Proving Temple's hypothesis for ¹Σ⁺, ³Σ⁺ and ³Π in HeH₃³⁺ (line, R = 1 bohr)

Two electrons move in the continuum around fixed nuclei: He, H(1), H(2) and H(3) lie on a line in that order, with spacing R, where R = 1. In atomic units Ĥ = h₁ + h₂ + 1/r₁₂, with h = −∇²/2 − 2/r_He − 1/r_H(1) − 1/r_H(2) − 1/r_H(3). Energies omit the nuclear repulsion, 2·1/1 + 2/1 + 1/2 + 2/2 + 2/3 ≈ 6.167. The point group is C∞v, of whose rotations about the z axis only multiples of 45° are used to sort the states. In each of the sectors ¹Σ⁺ (totally symmetric), ³Σ⁺ and ³Π (transforming like x), the levels are E₀ ≤ E₁ ≤ …, with each multiplet counted once. How much repulsion must a bound on E₁ keep for Temple's inequality to bound E₀?

Bounds are rounded outwards (lower ones and ρ down, upper ones up). Gaps and widths come from the printed numbers, and the gaps are rounded up.

For a normalized ψ of K symmetrized correlated Gaussians, λ = ⟨Ĥ⟩ is an upper bound and r = (Ĥ − λ)ψ is the residual. If λ < ρ ≤ E₁, then (Ĥ − E₀)(Ĥ − ρ) ≥ 0, which gives Temple's E₀ ≥ λ − ‖r‖²/(ρ − λ). Even with half its kinetic energy, h is certified to stay above −6.5. So with T the electrons' kinetic energy and any s > 0, Ĥ + c ≥ (T + s)/2 for c = 13 + s/2. Dividing the product by Ĥ + c discounts the residual's short wavelengths, and gives the weighted bound E₀ ≥ λ − μ(ρ + c)/(ρ − λ) for a certified μ ≥ 2⟨r|(T + s)⁻¹|r⟩. Both norms are rounded up far enough to cover the rounding of λ.

The states of h below −0.551 are counted by the eigenvalues above 1 of its Birman–Schwinger kernel. Expanding that in 2024 Sturmians, with a bound on the rest, shows that eigenvalue number 32 is at most 0.977, so there are only 31: 11×σ + 6×π + 3×δ + φ. Gaussian orbitals |i⟩ approximate those, and 3×π + 5×σ + δ more, marked °, allow for correlation. Bounds on their residuals prove h ≥ Σ eᵢ|i⟩⟨i| − 0.551(1 − P), where P projects on all 44. These are the main ones used below, with their radius about the centre of charge, their mean inverse distance from each kind of centre (which shows where they sit) and their e:

orbital | √⟨r²⟩ | ⟨1/r_He⟩ | ⟨1/r_H(1)⟩ | ⟨1/r_H(2)⟩ | ⟨1/r_H(3)⟩ | e
1σ | 1.19 | 1.76 | 1.31 | 0.69 | 0.41 | −4.017
2σ | 1.37 | 0.87 | 0.91 | 1.31 | 0.87 | −3.050
3σ | 1.86 | 0.72 | 0.90 | 0.78 | 1.00 | −2.064
1π | 1.79 | 0.64 | 0.72 | 0.60 | 0.44 | −1.926
4σ | 2.5 | 0.60 | 0.54 | 0.44 | 0.36 | −1.534
2π | 2.4 | 0.50 | 0.49 | 0.52 | 0.49 | −1.355
5σ | 2.9 | 0.46 | 0.47 | 0.60 | 0.46 | −1.316
3π | 3.7 | 0.35 | 0.39 | 0.35 | 0.29 | −1.011
6σ | 3.5 | 0.44 | 0.48 | 0.42 | 0.43 | −1.003
5π | 4.7 | 0.28 | 0.28 | 0.29 | 0.27 | −0.756
10σ | 6.1 | 0.26 | 0.27 | 0.25 | 0.25 | −0.606
8π° | 3.1 | 0.63 | 0.62 | 0.70 | 0.53 | −0.341
14σ° | 3.1 | 1.15 | 1.43 | 0.62 | 0.43 | −0.064

Without repulsion a configuration has its bare energy, the sum of its e. A state with an electron outside P is only known to lie above −4.017 − 0.551 = −4.568, a ceiling on every bound from these orbitals. Bazley's projection restores part of the repulsion: by Cauchy–Schwarz, 1/r₁₂ is at least the operator that is (Q r₁₂ Q)⁻¹ on a set Q of configurations and 0 elsewhere, so that replacement lowers every level. A bound is set either by an eigenvalue of the matrix inside Q or by something left outside. Q starts from the lowest two configurations. Each later step adds the lowest one outside if that holds the bound down, and otherwise the one that gains most at that step. The first few give a certificate: with their bare energies D on a diagonal and a rounded matrix M ≥ Q r₁₂ Q, completing squares in D + M⁻¹ − x leaves as many negative ones as there are eigenvalues below x. That is done with the exact M⁻¹ and shown rounded, without terms under 0.0005, and rounding M and x can leave it a little below the table's row for the same configurations. The conclusions use each table's last row, and not these short certificates. Each table also shows how far below λ the two bounds on E₀ fall with that ρ, rounded up.

¹Σ⁺ has 16·17/2 (σ⊗σ) + 9·10/2 (π⊗π) + 4·5/2 (δ⊗δ) + 1·2/2 (φ⊗φ) = 192 configurations. With K = 256 (24 s), λ = −7.0116210, ‖r‖² = 0.0965, s = 2, c = 14 and μ = 8.02×10⁻⁶.

added to Q | its bare energy | ρ set by | ρ | ρ − λ | Temple gap | weighted gap
nothing |  | 1σ 2σ | −7.067 | −0.0553790 | no bound | no bound
(1σ)² | −4.017 − 4.017 = −8.034 | 1σ 2σ | −7.067 | −0.0553790 | no bound | no bound
1σ 2σ | −4.017 − 3.050 = −7.067 | Q's matrix | −6.382 | 0.6296210 | 0.154 | 0.0000971
1σ 3σ | −4.017 − 2.064 = −6.081 | Q's matrix | −6.360 | 0.6516210 | 0.149 | 0.0000941
1σ 5σ | −4.017 − 1.316 = −5.333 | Q's matrix | −6.355 | 0.6566210 | 0.147 | 0.0000934
2σ 4σ | −3.050 − 1.534 = −4.584 | Q's matrix | −6.351 | 0.6606210 | 0.147 | 0.0000929
1σ 4σ | −4.017 − 1.534 = −5.551 | Q's matrix | −6.348 | 0.6636210 | 0.146 | 0.0000925
all 192 |  | Q's matrix | −6.287 | 0.7246210 | 0.134 | 0.0000854

In this order it takes two configurations to lift ρ above λ. For the first three, with x = −6.361:

rows of M | rows of M⁻¹, to four decimals | diagonal of D + M⁻¹ − x
1.157  −0.263  0.124 | 0.8985  0.1441  −0.0134 | −0.7745
−0.263  1.586  −0.578 | 0.1441  0.7239  0.1905 | 0.0179
0.124  −0.578  2.102 | −0.0134  0.1905  0.5289 | 0.8089

The quadratic form is about 0.809(v₃ − 0.017v₁ + 0.236v₂)² − 0.775(v₁ − 0.190v₂)² + 0.0010v₂². Outside Q nothing is below (2σ)² at −6.100, so E₁ ≥ −6.361, against the table's −6.360.

³Σ⁺ has 16·15/2 (σ⊗σ) + 9·8/2 (π⊗π) + 4·3/2 (δ⊗δ) = 162 configurations. With K = 256 (23 s), λ = −6.5209888, ‖r‖² = 0.0860, s = 2, c = 14 and μ = 7.93×10⁻⁶.

added to Q | its bare energy | ρ set by | ρ | ρ − λ | Temple gap | weighted gap
nothing |  | 1σ 3σ | −6.081 | 0.4399888 | 0.196 | 0.0001428
1σ 2σ | −4.017 − 3.050 = −7.067 | 1σ 3σ | −6.081 | 0.4399888 | 0.196 | 0.0001428
1σ 3σ | −4.017 − 2.064 = −6.081 | Q's matrix | −5.609 | 0.9119888 | 0.0943 | 0.0000730
1σ 6σ | −4.017 − 1.003 = −5.020 | Q's matrix | −5.598 | 0.9229888 | 0.0932 | 0.0000722
1σ 14σ° | −4.017 − 0.064 = −4.081 | Q's matrix | −5.593 | 0.9279888 | 0.0927 | 0.0000719
1σ 10σ | −4.017 − 0.606 = −4.623 | Q's matrix | −5.587 | 0.9339888 | 0.0921 | 0.0000715
1σ 5σ | −4.017 − 1.316 = −5.333 | Q's matrix | −5.585 | 0.9359888 | 0.0919 | 0.0000713
all 162 |  | Q's matrix | −5.558 | 0.9629888 | 0.0894 | 0.0000696

Dropping the repulsion already gives ρ > λ. For the first three, with x = −5.602:

rows of M | rows of M⁻¹, to four decimals | diagonal of D + M⁻¹ − x
2.04  −0.40  −0.05 | 0.5093  0.0951  0.0205 | −0.9557
−0.40  2.25  −0.50 | 0.0951  0.4765  0.0683 | −0.0025
−0.05  −0.50  3.56 | 0.0205  0.0683  0.2908 | 0.8728

The quadratic form is about −0.956(v₁ − 0.100v₂ − 0.021v₃)² + 0.873(v₃ + 0.081v₂)² + 0.0013v₂². Outside Q nothing is below 1σ 4σ at −5.551, so E₁ ≥ −5.602, against the table's −5.598.

³Π has 16·9 (σ⊗π) + 9·4 (π⊗δ) + 4·1 (δ⊗φ) = 184 configurations. With K = 256 (42 s), λ = −5.392052, ‖r‖² = 0.0881, s = 5, c = 15.5 and μ = 2.56×10⁻⁵. This ψ also reaches ³Φ, which Bazley's bound puts above −4.568.

added to Q | its bare energy | ρ set by | ρ | ρ − λ | Temple gap | weighted gap
nothing |  | 1σ 2π | −5.372 | 0.020052 | 4.40 | 0.012931
1σ 1π | −4.017 − 1.926 = −5.943 | 1σ 2π | −5.372 | 0.020052 | 4.40 | 0.012931
1σ 2π | −4.017 − 1.355 = −5.372 | 1σ 3π | −5.028 | 0.364052 | 0.242 | 0.000737
1σ 3π | −4.017 − 1.011 = −5.028 | 2σ 1π | −4.976 | 0.416052 | 0.212 | 0.000648
2σ 1π | −3.050 − 1.926 = −4.976 | Q's matrix | −4.974 | 0.418052 | 0.211 | 0.000645
1σ 5π | −4.017 − 0.756 = −4.773 | Q's matrix | −4.968 | 0.424052 | 0.208 | 0.000636
1σ 8π° | −4.017 − 0.341 = −4.358 | Q's matrix | −4.963 | 0.429052 | 0.206 | 0.000629
all 184 |  | Q's matrix | −4.947 | 0.445052 | 0.198 | 0.000608

Dropping the repulsion already gives ρ > λ. For the first three, with x = −4.976:

rows of M | rows of M⁻¹, to four decimals | diagonal of D + M⁻¹ − x
2.01  −0.28  −0.43 | 0.5173  0.0507  0.0593 | −0.4497
−0.28  2.60  0.22 | 0.0507  0.3916  −0.0181 | −0.0044
−0.43  0.22  3.56 | 0.0593  −0.0181  0.2892 | 0.2372

The quadratic form is about −0.450(v₁ − 0.113v₂ − 0.132v₃)² + 0.245(v₃ − 0.046v₂)² + 0.0008v₂². Outside Q nothing is below 2σ 1π at −4.976, so E₁ ≥ −4.976.

Below, E₀ is enclosed by λ and the smallest gap. Separate Ritz calculations bound E₁ from above. The width of E₀'s enclosure is given relative to the ionization energy (the ion's ground energy, from a separate trial function, less this level's upper bound: −4.014 + 7.011 = 2.997 for ¹Σ⁺, −4.014 + 6.520 = 2.506 for ³Σ⁺, −4.014 + 5.392 = 1.378 for ³Π).

sector | leading configurations of E₀ → E₁ (uncertified) | E₀ | width | E₁ | E₁ − E₀
¹Σ⁺ | (1σ)² (90%) → 1σ 2σ (81%) | [−7.0117064, −7.0116210] | 0.0028% | [−6.287, −6.244] | [0.724, 0.768]
³Σ⁺ | 1σ 2σ (98%) → 1σ 3σ (95%) | [−6.5210584, −6.5209888] | 0.0028% | [−5.558, −5.545] | [0.962, 0.977]
³Π | 1σ 1π (95%) → 1σ 2π (91%) | [−5.392660, −5.392052] | 0.044% | [−4.947, −4.932] | [0.445, 0.461]

The second Ritz value of ψ's Gaussians, −5.540 in ³Σ⁺ and −4.929 in ³Π, is above E₁ and would be a false ρ. The lowest triplet is ³Σ⁺, as the same methods give ³Π ≥ −5.392660, ³Δ ≥ −4.777 and at least −4.568 in every other sector.